A sum of squares for a multi-spin Ising model in a transverse field on an infinite decorated chain of three sites per cell

Each site has a spin ½ with Pauli matrices X, Y, Z, and a string is a product of these. H is the sum of h over all shifts of the site numbers by multiples of 3. Enclose the ground-state energy per cell, e₀, for
  (a) h = Z₁Z₂Z₃Z₅ − X₁ − 3X₂ − 2X₃
  (b) h = Z₁Z₂Z₃Z₅ − X₁ − X₂ − X₃
  (c) h = −3Z₁Z₂Z₃Z₅ − 2X₁ − 2X₂ − 2X₃

Bounds are rounded outwards (lower ones down, upper ones up). Unless stated otherwise, percentages come from the rounded numbers as printed.

(a) Giving each term its own lowest eigenvalue, e₀ ≥ −7. The aim is to write the energy as a constant plus squares A†A, whose means cannot be negative. H is unchanged by shifts. Average the ground state over them, and write ≃ between operators that then have equal means. In A†A, two strings with real coefficients leave a cross term only if they commute, and a relative factor i reverses that. Take
  A₁ = 6 + Z₁Z₂Z₃Z₅ − X₁ − 2X₃ − 3X₅
    A₁² = 51 + 12Z₁Z₂Z₃Z₅ − 12X₁ − 24X₃ − 36X₅ + 4X₁X₃ + 6X₁X₅ + 12X₃X₅ ≃ 51 + 12Z₁Z₂Z₃Z₅ − 12X₁ − 24X₃ − 36X₂ + 4X₁X₃ + 6X₁X₅ + 12X₃X₅
Let W = A₁², and compare it with the energy term by term:
operator | coefficient in W | in 12h
Z₁Z₂Z₃Z₅ | 12 | 12
X₁ | −12 | −12
X₂ | −36 | −36
X₃ | −24 | −24
X₁X₃ | 4 | 0
X₁X₅ | 6 | 0
X₃X₅ | 12 | 0
1 | 51 | 0
So 12h ≃ W − 51 − 4X₁X₃ − 6X₁X₅ − 12X₃X₅. As ⟨W⟩ ≥ 0 and no string's mean exceeds 1 in size, e₀ ≥ (−51 − 4 − 6 − 12)/12 = −73/12 ≥ −6.0834.

For an upper bound, take the state with X₁ = X₂ = X₃ = 1, repeated every three sites. Only products of the fixed strings have nonzero means, so ⟨Z₁Z₂Z₃Z₅⟩ = 0. This gives ⟨h⟩ = −1 − 3 − 2 = −6.

Hence −6.0834 ≤ e₀ ≤ −6, a gap of 1.4% of the trial energy's depth below the spectrum's mean (at 0). A ring of 12 sites gives −6.056 (uncertified).

(b) Term by term, e₀ ≥ −4. Average as before. Take
  A₁ = X₁ − 2X₂ + X₃
    A₁² = 6 − 4X₁X₂ + 2X₁X₃ − 4X₂X₃
  A₂ = 3 + Z₁Z₂Z₃Z₅ − X₁ − X₂ − X₃
    A₂² = 13 + 6Z₁Z₂Z₃Z₅ − 6X₁ − 6X₂ − 6X₃ + 2X₁X₂ + 2X₁X₃ + 2X₂X₃
Let W = A₁² + 2A₂²:
operator | in W | in 12h
Z₁Z₂Z₃Z₅ | 2·6 = 12 | 12
X₁ | 2·(−6) = −12 | −12
X₂ | 2·(−6) = −12 | −12
X₃ | 2·(−6) = −12 | −12
X₁X₂ | −4 + 2·2 = 0 | 0
X₁X₃ | 2 + 2·2 = 6 | 0
X₂X₃ | −4 + 2·2 = 0 | 0
1 | 6 + 2·13 = 32 | 0
So 12h ≃ W − 32 − 6X₁X₃. Thus e₀ ≥ (−32 − 6)/12 = −19/6 ≥ −3.1667.

For an upper bound, start from the state with X₁ = X₂ = X₃ = 1, repeated every three sites. With c = cos θ and s = sin θ, U = exp(iθG/2) has U†PU = cP + i·sPG if P anticommutes with G. Apply U, with all its repeats, for
  G = Y₁Z₂Z₃Z₅, c₁ = 24/25, s₁ = −7/25
Only products of the fixed strings have nonzero means in the starting state, so ⟨Z₁Z₂Z₃Z₅⟩ = s₁ = −7/25, ⟨X₁⟩ = ⟨X₃⟩ = c₁ = 24/25, ⟨X₂⟩ = c₁² = 576/625. This gives ⟨h⟩ = −7/25 − 24/25 − 576/625 − 24/25 = −3.1216.

Hence −3.1667 ≤ e₀ ≤ −3.1216, a gap of 1.4% of the trial energy's depth below the spectrum's mean (at 0). A ring of 12 sites gives −3.124. Of the unrounded lower bound's slack in that ring, in shares rounded to add up, the squares in turn hold 49%, 51%, and the leftover terms 0%.

(c) Term by term, e₀ ≥ −9. Average as before. Take
  A₁ = 10 − 4Z₁Z₂Z₃Z₅ − 3X₁ − 3X₂ − 3X₃
    A₁² = 143 − 80Z₁Z₂Z₃Z₅ − 60X₁ − 60X₂ − 60X₃ + 18X₁X₂ + 18X₁X₃ + 18X₂X₃
  A₂ = 5X₄ − 10X₅ + 5X₆ − 3iZ₁Z₂Z₃Y₅
    A₂†A₂ = 159 − 100X₄X₅ + 50X₄X₆ − 100X₅X₆ − 60Z₁Z₂Z₃Z₅ ≃ 159 − 100X₁X₂ + 50X₁X₃ − 100X₂X₃ − 60Z₁Z₂Z₃Z₅
Let W = 6A₁² + A₂†A₂:
operator | in W | in 180h
Z₁Z₂Z₃Z₅ | 6·(−80) − 60 = −540 | −540
X₁ | 6·(−60) = −360 | −360
X₂ | 6·(−60) = −360 | −360
X₃ | 6·(−60) = −360 | −360
X₁X₂ | 6·18 − 100 = 8 | 0
X₁X₃ | 6·18 + 50 = 158 | 0
X₂X₃ | 6·18 − 100 = 8 | 0
1 | 6·143 + 159 = 1017 | 0
So 180h ≃ W − 1017 − 8X₁X₂ − 158X₁X₃ − 8X₂X₃. Thus e₀ ≥ (−1017 − 8 − 158 − 8)/180 = −397/60 ≥ −6.6167.

For an upper bound, start from the state with X₁ = X₂ = X₃ = 1, repeated every three sites. Apply U, with all its repeats, for
  G = Y₁Z₂Z₃Z₅, c₁ = 12/13, s₁ = 5/13
Then ⟨Z₁Z₂Z₃Z₅⟩ = s₁ = 5/13, ⟨X₁⟩ = ⟨X₃⟩ = c₁ = 12/13, ⟨X₂⟩ = c₁² = 144/169. This gives ⟨h⟩ = −3·(5/13) − 2·(12/13) − 2·(144/169) − 2·(12/13) = −1107/169 ≤ −6.5502.

Hence −6.6167 ≤ e₀ ≤ −6.5502, a gap of 1.0% of the trial energy's depth below the spectrum's mean (at 0). A ring of 12 sites gives −6.555. The squares hold 81%, 9%, and the leftover terms 10%.